Two-electron density-matrix bounds for cyclic Si₃⁺, (3e, 5o)

The model geometry is Cs, with these bond lengths in Å: Si1–Si2 2.50; Si1–Si3 2.31; Si2–Si3 2.15. H is the Coulomb Hamiltonian of 3 electrons in the 5 natural orbitals of a ²A′ CASSCF/def2-SVP solution, with 19 inner orbitals (16 a′, 3 a″) kept full. This finite model is defined by its integrals in double precision, and its lower bounds say nothing about the continuum.

Orbitals (Cs labels; main atomic weights):
1 (a″): π(Si–Si); Si3 3p 37%, Si2 3p 35%
2 (a′): σ(Si2–Si3); Si2 3p 49%, Si3 3p 35%
3 (a″): π*(Si1–Si2); Si2 3p 56%, Si1 3p 33%
4 (a″): π*(Si1–Si3); Si3 3p 53%, Si1 3p 34%
5 (a′): σ*(Si2–Si3); Si3 3p 40%, Si2 3p 33%

The determinant Φ with occupations |21000⟩ and unpaired spins up lies at −866.1012 hartree. E is H's lowest doublet eigenvalue, in millihartree (mEh) from there, and −E will be called the correlation energy. How closely does each positivity condition bound E, and what does it forbid?

Energy bounds are rounded outwards (lower ones down, upper ones up). The gaps and percentages that follow come from the printed numbers, and are rounded up where marked ≤ and down where marked ≥.

⟨H⟩ is linear in the one- and two-electron density matrices (the moments), so its minimum under conditions that every state obeys is a lower bound, here certified in interval arithmetic. The minimizing moments are called the optimum. With annihilators a, occupations n = a†a and their total N, ⟨B†B⟩ ≥ 0 for any linear combination B of monomials aa (D), a†a† (Q) or a†a (G). For aaa (T1) or a†aa (T2), the three-electron terms cancel in ⟨B†B + BB†⟩ ≥ 0. With S_z = S = 1/2, the sum rules are ⟨X(N↑ − 2)⟩ = ⟨X(N↓ − 1)⟩ = ⟨XS₊⟩ = 0 for X = 1 or a†a. They fix 1 ↑↑, 2 ↑↓ and 0 ↓↓ electron pairs, and 3, 12 and 6 hole pairs. The 249 distinct moments fill blocks of these sizes.
operators | A′ | A″
D, Q, ΔS_z = 0 | 13 | 12
D, Q, ΔS_z = ±1 | 4 | 6
G, ΔS_z = 0 | 26 | 24
G, ΔS_z = ±1 | 13 | 12
T1, ΔS_z = ±1/2 | 26 | 24
T1, ΔS_z = ±3/2 | 6 | 4
T2, ΔS_z = ±1/2 | 88 | 87
T2, ΔS_z = ±3/2 | 26 | 24

H couples Φ by V = 65 mEh to a function with occupations |01200⟩ that lies Δ = 371 above it, so those two alone reach about Δ/2 − √(V² + Δ²/4) = −11. Full CI (20 ²A′ functions) gives a state Ψ with the leading weights |21000⟩ 0.953, |01200⟩ 0.022, |01020⟩ 0.014, |10011⟩ 0.0043, |10101⟩ 0.0039, |11100⟩ 0.0022 and occupations 1.917, 0.991, 0.050, 0.033, 0.009. Ψ proves E ≤ −23.8093 and is numerically exact, so a lower bound's gap to that is its own slack. Among cheaper upper bounds, CISD (16 functions) gives −23.52, with excitations counted by orbital occupations.

In the ladder, Pauli caps each spin orbital at one electron. An eigenvalue is the least value of a condition's mean square over B with coefficients of norm 1, and the last column has those below −10⁻⁵ of the next two conditions, at each optimum.
conditions | E ≥ | gap | gap over −E | seconds | eigenvalues
D | −44.9 | 21.0907 | 89% | 0.02 | Q −0.37, G −0.55
D+Pauli | −44.9 | 21.0907 | 89% | 0.02 | Q −0.37, G −0.55
DQ | −39.68 | 15.8707 | 67% | 0.03 | G −0.095, T1 −0.092
DG | −24.056 | 0.2467 | 1.0% | 0.05 | T1 −0.00066
DQG | −24.056 | 0.2467 | 1.0% | 0.06 | T1 −0.00066, T2 −0.00097
DQG+T1 | −23.8981 | 0.0888 | 0.37% | 0.1 | T2 −0.00058
DQG+T2 | −23.8094 | 0.0001 | ≤ 0.00043% | 0.3 | –
DQG+T1+T2 | −23.8094 | 0.0001 | ≤ 0.00043% | 0.3 | –

The D+Pauli optimum violates Q, for example on orbital 2 [σ(Si2–Si3)]. For B = a†₂↑a†₂↓, B†B = (1−n₂↑)(1−n₂↓) = 1 − n₂↑ − n₂↓ + n₂↑n₂↓ has the mean 0.009 in Ψ, but −0.336 in that optimum. In all, Q closes 25% of the D+Pauli gap. Imposing this inequality alone gives E ≥ −42.14, or 53% of the gain from Q.

The DQ optimum violates G, for example on orbitals 1 [π(Si–Si)], 2 [σ(Si2–Si3)], 3 [π*(Si1–Si2)] and 5 [σ*(Si2–Si3)]. Take B₁ = a†₅↑a₂↑, B₂ = a†₃↑a₁↑ and B₃ = a†₁↓a₃↓.
rounded mean of | Ψ | DQ
B₁†B₁ = n₂↑(1−n₅↑) = n₂↑ − n₂↑n₅↑ | 0.990 | 0.963
B₂†B₂ = n₁↑(1−n₃↑) = n₁↑ − n₁↑n₃↑ | 0.958 | 0.943
B₃†B₃ = (1−n₁↓)n₃↓ = n₃↓ − n₁↓n₃↓ | 0.024 | 0.029
B₁†B₂ = a†₂↑a₅↑a†₃↑a₁↑ = −a†₂↑a†₃↑a₅↑a₁↑ | −0.006 | 0.001
B₁†B₃ = a†₂↑a₅↑a†₁↓a₃↓ = a†₁↓a†₂↑a₅↑a₃↓ | 0.042 | 0.131
B₂†B₃ = a†₁↑a₃↑a†₁↓a₃↓ = a†₁↑a†₁↓a₃↓a₃↑ | −0.144 | −0.168
For B = B₁ − B₂ − 5B₃, the last column gives ⟨B†B⟩ = 0.963 + 0.943 + 25×0.029 − 2×0.001 − 10×0.131 − 10×0.168 = −0.361, against 0.700 in Ψ. In all, G closes 98% of the DQ gap. Imposing this 3×3 block alone gives E ≥ −37.80, or 12% of the gain from G. All of G on these 4 orbitals gives E ≥ −33.57, or 39% of that gain.

Q adds next to nothing to DG.

The DQG optimum violates T1, for example on orbitals 1 [π(Si–Si)], 2 [σ(Si2–Si3)], 3 [π*(Si1–Si2)], 4 [π*(Si1–Si3)] and 5 [σ*(Si2–Si3)]. Take B₁ = a₅↑a₃↓a₃↑, B₂ = a₅↑a₄↑a₃↓, B₃ = a₄↓a₄↑a₂↑ and B₄ = a₃↓a₂↑a₁↑, with {B₁†, B₃} = 0 (braces are anticommutators).
rounded mean of | Ψ | DQG
{B₁†, B₁} = n₃↑n₃↓n₅↑ + (1−n₃↑)(1−n₃↓)(1−n₅↑) = 1 − n₃↑ − n₃↓ − n₅↑ + n₃↑n₃↓ + n₃↑n₅↑ + n₃↓n₅↑ | 0.967624 | 0.967011
{B₂†, B₂} = n₃↓n₄↑n₅↑ + (1−n₃↓)(1−n₄↑)(1−n₅↑) | 0.954955 | 0.953985
{B₃†, B₃} = n₂↑n₄↑n₄↓ + (1−n₂↑)(1−n₄↑)(1−n₄↓) | 0.019531 | 0.020201
{B₄†, B₄} = n₁↑n₂↑n₃↓ + (1−n₁↑)(1−n₂↑)(1−n₃↓) | 0.004599 | 0.004887
{B₁†, B₂} = −[n₃↓n₅↑ − (1−n₃↓)(1−n₅↑)]a†₃↑a₄↑ = (1 − n₃↓ − n₅↑)a†₃↑a₄↑ | −0.001606 | −0.001756
{B₁†, B₄} = −[n₃↓ + (1−n₃↓)]a†₃↑a†₅↑a₂↑a₁↑ = −a†₃↑a†₅↑a₂↑a₁↑ | −0.044465 | −0.047239
{B₂†, B₃} = [n₄↑ + (1−n₄↑)]a†₃↓a†₅↑a₄↓a₂↑ = a†₃↓a†₅↑a₄↓a₂↑ | −0.000471 | −0.000477
{B₂†, B₄} = [n₃↓ + (1−n₃↓)]a†₄↑a†₅↑a₂↑a₁↑ = a†₄↑a†₅↑a₂↑a₁↑ | 0.044334 | 0.046826
{B₃†, B₄} = −[n₂↑ + (1−n₂↑)]a†₄↑a†₄↓a₃↓a₁↑ = −a†₄↑a†₄↓a₃↓a₁↑ | −0.002667 | −0.002602
For B = B₁ − B₂ + 3B₃ + 20B₄, the last column gives ⟨B†B + BB†⟩ = 0.967011 + 0.953985 + 9×0.020201 + 400×0.004887 + 2×0.001756 − 40×0.047239 + 6×0.000477 − 40×0.046826 − 120×0.002602 = −0.010861, against 0.071996 in Ψ. In all, T1 closes 64% of the DQG gap. Imposing this 4×4 block alone gains next to nothing.

The DQG optimum violates T2, for example on orbitals 2 [σ(Si2–Si3)] and 5 [σ*(Si2–Si3)]. For B = a†₅↓a₅↑a₂↑, {B†, B} = n₂↑n₅↑(1−n₅↓) + (1−n₂↑)(1−n₅↑)n₅↓ = n₅↓ + n₂↑n₅↑ − n₂↑n₅↓ − n₅↑n₅↓ has the mean 0.00003 in Ψ, but −0.00010 in that optimum. In all, T2 closes 99.96% of the DQG gap. Imposing this inequality alone gives E ≥ −24.045, or 4.5% of the gain from T2. All of T2 on these 2 orbitals gives E ≥ −24.044, or 4.9% of that gain.

T2 closes 99.9% of the DQG+T1 gap. Its eigenvalue −0.00058 at that optimum belongs to B = 0.38 n₅↑a₂↑ − 0.36 a†₃↓a₅↑a₁↓ − 0.35 a†₄↓a₅↑a₁↓ + 0.28 a†₃↑a₄↑a₂↑ − 0.28 n₁↑a₂↑ + …

The optima's moments, here and above, are uncertified. In this selection, n with no arrow counts both spins.
rounded mean of | Ψ | DQG+T1+T2 | DQG+T1 | DQG | DQ
n₁ | 1.917 | 1.917 | 1.915 | 1.915 | 1.889
n₂ | 0.991 | 0.991 | 0.992 | 0.991 | 0.966
n₃ | 0.050 | 0.050 | 0.050 | 0.051 | 0.062
n₄ | 0.033 | 0.033 | 0.033 | 0.034 | 0.047
n₅ | 0.009 | 0.009 | 0.009 | 0.010 | 0.037
a†₃↑a†₃↓a₁↓a₁↑ | −0.144 | −0.144 | −0.143 | −0.145 | −0.168
a†₄↑a†₄↓a₁↓a₁↑ | −0.115 | −0.115 | −0.115 | −0.117 | −0.144
a†₄↑a†₄↓a₃↓a₃↑ | 0.017 | 0.017 | 0.017 | 0.018 | 0.026

So −23.8094 ≤ E ≤ −23.8093. CISD provably holds at least 23.52/24.056 ≥ 97.7% of the correlation energy by DQG, and 23.52/23.8094 ≥ 98.7% by DQG+T1+T2.